Random springs in a harmonic breathing kagome lattice: the zero-point energy

Atoms of mass 1 on the infinite breathing kagome lattice (up and down triangles share corners) have one displacement x each. A site has 2 up bonds and 2 down bonds. A bond costs ½K(x_i − x_j)², with K = 1 (up) and 2 (down). Independently, with probability 1/2, each down bond has its stiffness multiplied by 4.
Bound the quantum ground-state energy per atom, e, with ħ = 1.

Bounds and ranges, including those in percent, are rounded outwards (lower ends down, upper ends up). Gaps and other percentages come from the printed bounds.

Let ξ = 1 or 4 be the factor on a down bond's stiffness, so that ξ_k = ⟨ξᵏ⟩ = 5/2, 17/2, 65/2, 257/2. With D the force-constant matrix in mass-weighted coordinates, e = ½ tr √D per atom. This is 1.15934 to 1.15938 if every ξ = 1, and 1.92441 to 1.92445 if every ξ = 4. It is jointly concave in the ξ's and, as a trace norm, jointly convex in their square roots. By Jensen's inequality, the uniform crystal with ξ = 5/2 gives e ≤ 1.5974, and that with ξ = 9/4 = ⟨√ξ⟩² gives e ≥ 1.5347. Raising one ξ lowers D^(−1/2), and with it the slope of e in any other, so e is also concave in the probability. Two pure domains thus give e ≥ 1/2 × 1.15934 + 1/2 × 1.92441 ≥ 1.5418.

At most μ₀ = 1 mode per atom can have ω > 0. The moments μ_k = tr Dᵏ per atom are sums over closed walks on the springs. Staying on one has the weight K(1/m_i + 1/m_j), and stepping to another at the same atom ±K/m. Using one down bond j times brings a factor ξ_j:
μ₁ = 2 + 4ξ₁ = 12
μ₂ = 6 + 16ξ₁ + 16ξ₂ + 8ξ₁² = 232
μ₃ = 18 + 72ξ₁ + 96ξ₂ + 48ξ₁² + 64ξ₃ + 96ξ₁ξ₂ − 16ξ₁³ = 5184
μ₄ = 54 + 288ξ₁ + 512ξ₂ + 320ξ₁² + 512ξ₃ + 768ξ₁ξ₂ − 128ξ₁³ + 256ξ₄ + 512ξ₁ξ₃ + 288ξ₂² − 192ξ₁²ξ₂ = 123190

Now 2e sums ω over the modes, and μ_k sums ω²ᵏ. By Hölder's inequality, e ≤ ½√(μ₀μ₁) ≤ 1.7321 and e ≥ ½√(μ₁³/μ₂) ≥ 1.3645. Polynomials that are nonnegative for ω ≥ 0 and have no odd power beyond ω, summed over the modes, do better:
(ω − 2)²(ω − 5)²(ω² + 14ω + 59) = ω⁶ − 68ω⁴ + 2211ω² − 6860ω + 5900 ≥ 0, so 13720e ≤ 5900μ₀ + 2211μ₁ − 68μ₂ + μ₃, or e ≤ 1.5919.
ω(ω − 3)²(ω − 5)²(79ω³ + 1264ω² + 7201ω + 15360) = 79ω⁸ − 5597ω⁶ + 145549ω⁴ − 2066175ω² + 3456000ω ≥ 0, so 6912000e ≥ 2066175μ₁ − 145549μ₂ + 5597μ₃ − 79μ₄, or e ≥ 1.4915.

Such polynomials with n double roots need the moments up to μ_2n, and the best roots are Gauss nodes. The moments are exact, from an expansion in the fluctuations of ξ with the listed number of terms.
n | μ_2n/μ_(2n−1) | terms | e ≥ | e ≤ | gap/upper bound | seconds from n − 1 to n
2 | 23.8 | 40 | 1.492 | 1.591 | 6.2% | 0.002
3 | 25.0 | 170 | 1.530 | 1.570 | 2.5% | 0.003
4 | 25.6 | 648 | 1.5486 | 1.5648 | 1.0% | 0.006
5 | 25.9 | 2430 | 1.5546 | 1.5634 | 0.56% | 0.01
6 | 26.1 | 8778 | 1.5560 | 1.5625 | 0.42% | 0.04
8 | 26.2 | 112355 | 1.55907 | 1.56143 | 0.15% | 0.7
10 | 26.3 | 1384300 | 1.55972 | 1.56115 | 0.092% | 12
In all, 1.55972 ≤ e ≤ 1.56115.

The random mixture lies 1.15% to 1.26% above two pure domains. At other probabilities, with n = 9:
probability | μ₁ | μ₂ | e ≥ | e ≤ | excess over domains
0.1 | 7.2 | 80.32 | 1.24082 | 1.24269 | 0.3% to 0.6%
0.25 | 9 | 134.5 | 1.36286 | 1.36471 | 0.9% to 1.1%
0.75 | 15 | 338.5 | 1.74671 | 1.74836 | 0.78% to 0.88%
0.9 | 16.8 | 406.72 | 1.85407 | 1.85552 | 0.33% to 0.42%